Intermediate Hamiltonians for a Molière-type screened nucleus

In the continuum in three dimensions, H = −½∇² + V(r) in atomic units, with V(r) = −25(0.35e^(−r) + 0.55e^(−4r) + 0.1e^(−20r))/r. Bound the lowest level E with ℓ = 0 and with ℓ = 1, by splitting off a solvable Coulomb Hamiltonian H₀ and projecting the rest on N functions. Errors, in brackets, are relative to the binding energy.

Bounds are rounded outwards (lower ones down, upper ones up), and the Sturmians' κ and Z in the safe direction. Errors come from the printed numbers.

Write H = H₀ + W with W > 0. By Cauchy–Schwarz, W ≥ Σ|i⟩(B⁻¹)ᵢⱼ⟨j| for any N functions, where Bᵢⱼ = ⟨i|1/W|j⟩. Bazley takes H₀'s lowest eigenstates, so the levels are bounded below by those of an N×N matrix, but capped at the first level of H₀ that is left out. Ritz's upper bound uses ⟨i|W|j⟩ in place of B⁻¹. Integrals and eigenvalues are enclosed in interval arithmetic, and errors are measured from the middle of a validated node count's interval. The tables give that matrix's lowest eigenvalue, the cap, and the resulting bounds.

For ℓ = 0, −224.675774 < E < −224.675772, and the next level is between −24.104 and −24.103. The base potential −25/r leaves W = 5(5 − 1.75e^(−r) − 2.75e^(−4r) − 0.5e^(−20r))/r. H₀'s levels begin −312.5, −625/8 and −625/18, and its first two reduced radial functions are r e^(−25r) and (1 − 25r/2)r e^(−25r/2). In the first, ⟨1/W⟩ ≈ 0.01152285, whose inverse 86.7841 replaces ⟨W⟩ ≈ 88.1464. For N = 2, with normalized functions, B ≈ [[0.01152285, −0.0009350806], [−0.0009350806, 0.01861626]] and B⁻¹ ≈ [[87.1393, 4.37694], [4.37694, 53.9363]].
N | matrix's lowest | cap | lower | Ritz | lower, next level
1 | −225.72 | −625/8 | −225.8 (0.50%) | −224.35 (0.14%) | −78.2 (224%)
2 | −225.456 | −625/18 | −225.46 (0.35%) | −224.50 (0.078%) | −34.8 (44%)
3 | −225.398 | −625/32 | −225.40 (0.32%) | −224.53 (0.065%) | −24.43 (1.4%)
4 | −225.375 | −12.5 | −225.38 (0.31%) | −224.54 (0.060%) | −24.42 (1.3%)
6 | −225.358 | −625/98 | −225.36 (0.30%) | −224.55 (0.056%) | −24.40 (1.2%)

Bound Coulomb states are not complete, but the Sturmians Sₙ, which are r e^(−κr) times Laguerre polynomials orthonormal in the weight 1/r, are. With a base −Z/r, they make H₀ + ½κ² diagonal, with entries κ(n + 1) − Z for n = 0, 1, …. Projecting W on Sₙ/r then proves E ≥ −½κ² if that diagonal plus B⁻¹ is positive, and no omitted entry is negative. Any Z ≥ 25 keeps W positive, and Z is taken about as large as the omitted entries allow. The Ritz column uses its own κ, at which −½κ² is its result. For N = 1, κ = 21.214 and Z = 42 give the entries −20.786 and 0.428, and B⁻¹ ≈ 20.78668 lifts the first to 0.00068. For N = 2, κ = 21.19842 and Z = 63 give the entries −41.80158, −20.60316 and 0.59526. Then B ≈ [[0.023867196, 0.0011970626], [0.0011970626, 0.022642792]], and the sum [[0.208324, −2.22095], [−2.22095, 23.6784]] has determinant 0.00016.
N | κ | Z | lower | Sturmian Ritz | time
1 | 21.214 | 42 | −225.02 (0.15%) | −219.4 (2.3%) | 0.1 s
2 | 21.19842 | 63 | −224.687 (0.0050%) | −224.44 (0.10%) | 0.2 s
3 | 21.197944 | 84 | −224.67642 (0.00029%) | −224.661 (0.0066%) | 0.4 s
From below, one Sturmian beats the best result with six bound states.

For ℓ = 1, −20.10301 < E < −20.10300, and the next level is between −1.356 and −1.355. With the base −25/r, H₀'s levels begin −625/8, −625/18 and −625/32, and its first two reduced radial functions are r²e^(−25r/2) and (1 − 25r/6)r²e^(−25r/3). In the first, ⟨1/W⟩ ≈ 0.01712897, whose inverse 58.3806 replaces ⟨W⟩ ≈ 60.5519. For N = 2, with normalized functions, B ≈ [[0.01712897, −0.002613501], [−0.002613501, 0.02804741]] and B⁻¹ ≈ [[59.2226, 5.51846], [5.51846, 36.1681]].
N | matrix's lowest | cap | lower | Ritz | lower, next level
1 | −19.744 | −625/18 | −34.8 (73%) | −17.5 (13%) | −34.8 (2470%)
2 | −20.303 | −625/32 | −20.31 (1.0%) | −19.78 (1.6%) | −19.6 (1350%)
3 | −20.301 | −12.5 | −20.31 (1.0%) | −19.87 (1.2%) | −12.5 (822%)
4 | −20.297 | −625/72 | −20.30 (0.98%) | −19.91 (0.96%) | −8.69 (541%)
6 | −20.291 | −625/128 | −20.30 (0.98%) | −19.93 (0.86%) | −4.89 (261%)
The cap sets the lower bound on E at N = 1.

With Sturmians, the entries are κ(n + 2) − Z. For N = 1, κ = 8.34 and Z = 25 give the entries −8.32 and 0.02, and B⁻¹ ≈ 11.0215 lifts the first to 2.7. For N = 2, κ = 6.45 and Z = 25.7 give the entries −12.8, −6.35 and 0.1. Then B ≈ [[0.0741050, 0.0182668], [0.0182668, 0.0729329]], and the sum [[1.58230, −3.60220], [−3.60220, 8.26344]] has determinant 0.099.
N | κ | Z | lower | Sturmian Ritz | time
1 | 8.34 | 25 | −34.8 (73%) | −9.5 (53%) | 0.1 s
2 | 6.45 | 25.7 | −20.81 (3.5%) | −17.5 (13%) | 0.2 s
3 | 6.358 | 31.7 | −20.22 (0.58%) | −19.40 (3.5%) | 0.4 s
4 | 6.3446 | 38 | −20.127 (0.12%) | −19.91 (0.96%) | 0.5 s
6 | 6.34117 | 50 | −20.1053 (0.011%) | −20.085 (0.090%) | 0.9 s
From below, three Sturmians beat the best result with six bound states.